Density-matrix bounds for doublet BeSi⁺ as its bond stretches, (5e, 8o)

The bond length is set to r = 2, 2.3, 2.8, 3.3, 3.9, 4.6 and 5.7 Å. At each point H is the Coulomb Hamiltonian of 5 electrons in the 8 natural orbitals of a ²B₂ CASSCF/cc-pVDZ solution, with 6 inner orbitals (4 a₁, 1 b₁, 1 b₂) kept full. This finite model is defined by its integrals in double precision, and its lower bounds say nothing about the continuum.

Orbitals at 2.3 Å (C2v labels; main atomic weights; outer means beyond the valence shells):
1 (a₁): σ; Si 3s 78%, Be 2s 15%
2 (a₁): σ; Be 2s 42%, Si 3p 38%
3 (b₂): Si 3pπ
4 (a₁): σ*; Si 3p 44%, Be 2s 39%
5 (b₁): Si 3pπ
6 (b₂), 7 (b₁): Be 2pπ
8 (a₁): partly outer Si d

E(r) is H's lowest doublet eigenvalue, in millihartree (mEh) from −303.184 hartree. The correlation energy will mean its depth below Φ, the high-spin determinant of these orbitals with most weight in that state. How do the lower bounds hold up along this path, and what do they prove about its shape?

Energy bounds are rounded outwards (lower ones down, upper ones up). The gaps and percentages that follow come from the printed numbers.

⟨H⟩ is linear in the one- and two-electron density matrices (the moments), so its minimum under conditions that every state obeys is a lower bound, here certified in interval arithmetic. The minimizing moments are called the optimum. With annihilators a, occupations n = a†a and their total N, ⟨B†B⟩ ≥ 0 for any linear combination B of monomials aa (D), a†a† (Q) or a†a (G). For aaa (T1) or a†aa (T2), the three-electron terms cancel in ⟨B†B + BB†⟩ ≥ 0. With S_z = S = 1/2, the sum rules are ⟨X(N↑ − 3)⟩ = ⟨X(N↓ − 2)⟩ = ⟨XS₊⟩ = 0 for X = 1 or a†a.

Full CI gives the trial state Ψ (²B₂), which is numerically exact, so the gaps below are the lower bounds' own slack.
r | natural occupations | weight of Φ | correlation energy | E ≤
2 Å | 1.94 1.85 0.99 0.08 0.06 0.04 0.03 0.02 | 0.89 | 75.0 | −59.405
2.3 Å | 1.94 1.84 0.99 0.10 0.05 0.03 0.03 0.02 | 0.88 | 74.9 | −75.375
2.8 Å | 1.94 1.82 1.00 0.12 0.04 0.03 0.03 0.02 | 0.87 | 70.5 | −64.232
3.3 Å | 1.93 1.82 1.00 0.10 0.04 0.04 0.04 0.03 | 0.87 | 67.2 | −47.663
3.9 Å | 1.93 1.82 1.00 0.08 0.05 0.05 0.04 0.03 | 0.87 | 67.7 | −35.083
4.6 Å | 1.93 1.81 1.00 0.07 0.06 0.06 0.04 0.03 | 0.87 | 69.8 | −28.548
5.7 Å | 1.93 1.81 1.00 0.07 0.06 0.06 0.04 0.04 | 0.87 | 71.2 | −25.278

Lower bounds, with each gap as a share of the correlation energy:
r | DQ | DQG | DQG+T1 | DQG+T1+T2
2 Å | −299 (319%) | −72.90 (18%) | −70.26 (14%) | −59.989 (0.78%)
2.3 Å | −316 (321%) | −89.00 (18%) | −86.18 (14%) | −75.955 (0.77%)
2.8 Å | −310 (349%) | −76.68 (18%) | −73.46 (13%) | −64.651 (0.59%)
3.3 Å | −320 (405%) | −56.43 (13%) | −53.62 (8.9%) | −47.844 (0.27%)
3.9 Å | −349 (464%) | −41.36 (9.3%) | −37.97 (4.3%) | −35.156 (0.11%)
4.6 Å | −382 (506%) | −34.82 (9.0%) | −30.129 (2.3%) | −28.590 (0.060%)
5.7 Å | −419 (553%) | −33.34 (11%) | −26.720 (2.0%) | −25.357 (0.11%)
mean seconds | 0.6 | 0.8 | 1.5 | 10

Next is the DQG optimum, uncertified. An eigenvalue is the least value of a condition's mean square over B with coefficients of norm 1 (– if above −10⁻⁵).
r | DQG gap | largest difference from Ψ's occupations | T1 eigenvalue | T2 eigenvalue | gap closed by T1
2 Å | 13.495 | 0.044 | −0.013 | −0.024 | 20%
2.3 Å | 13.625 | 0.041 | −0.014 | −0.030 | 21%
2.8 Å | 12.448 | 0.051 | −0.016 | −0.035 | 26%
3.3 Å | 8.767 | 0.036 | −0.016 | −0.032 | 32%
3.9 Å | 6.277 | 0.048 | −0.021 | −0.029 | 54%
4.6 Å | 6.272 | 0.080 | −0.019 | −0.027 | 75%
5.7 Å | 8.062 | 0.13 | −0.029 | −0.034 | 82%

At 2.3 Å, where the DQG gap is largest in mEh, Ψ has the leading weights |22100000⟩ 0.881, |20120000⟩ 0.038, |11101010⟩ 0.012 (digits are occupations of that point's natural orbitals, in order). The DQG optimum violates T2, for example on orbitals 1, 2 [σ]. For B = a†₁↓a₂↑a₁↑ (braces are anticommutators), {B†, B} = n₁↑(1−n₁↓)n₂↑ + (1−n₁↑)n₁↓(1−n₂↑) = n₁↓ − n₁↑n₁↓ + n₁↑n₂↑ − n₁↓n₂↑ has the mean 0.007 in Ψ, but −0.005 in that optimum. Alone, this inequality gives E ≥ −88.96, closing 0.3% of the gap.

That optimum also violates T1, for example on orbitals 1 [σ], 5 [Si 3pπ] and 7 [Be 2pπ]. For B = a₇↑a₅↑a₁↑, {B†, B} = n₁↑n₅↑n₇↑ + (1−n₁↑)(1−n₅↑)(1−n₇↑) = 1 − n₁↑ − n₅↑ − n₇↑ + n₁↑n₅↑ + n₁↑n₇↑ + n₅↑n₇↑ has the mean 0.0078 in Ψ, but −0.0019 in that optimum. Alone, this inequality gains next to nothing.

At 5.7 Å, Ψ has the leading weights |22100000⟩ 0.868, |20120000⟩ 0.032, |20102000⟩ 0.030. The DQG optimum violates T1, for example on orbitals 1 [Si 3sσ], 7 [Si 3pπ] and 8 [Si 3pσ]. For B = a₈↑a₇↑a₁↓, {B†, B} = n₁↓n₇↑n₈↑ + (1−n₁↓)(1−n₇↑)(1−n₈↑) = 1 − n₁↓ − n₇↑ − n₈↑ + n₁↓n₇↑ + n₁↓n₈↑ + n₇↑n₈↑ has the mean 0.001 in Ψ, but −0.022 in that optimum. Alone, this inequality, the better of two tried, gives E ≥ −32.48, closing 11% of the gap.

One point's lower bound and another's upper bound enclose E(5.7 Å) − E(2.3 Å), which the trial energies put at 50.097.
conditions | at least | at most | width over that
DQG | −33.34 − (−75.375) = 42.035 | −25.278 − (−89.00) = 63.722 | 43%
DQG+T1 | −26.720 − (−75.375) = 48.655 | −25.278 − (−86.18) = 60.902 | 24%
DQG+T1+T2 | −25.357 − (−75.375) = 50.018 | −25.278 − (−75.955) = 50.677 | 1.3%
DQG+T1 proves that 2.3 Å is the lowest of these points in this orbital space, whereas DQG cannot rule out 2.8 Å.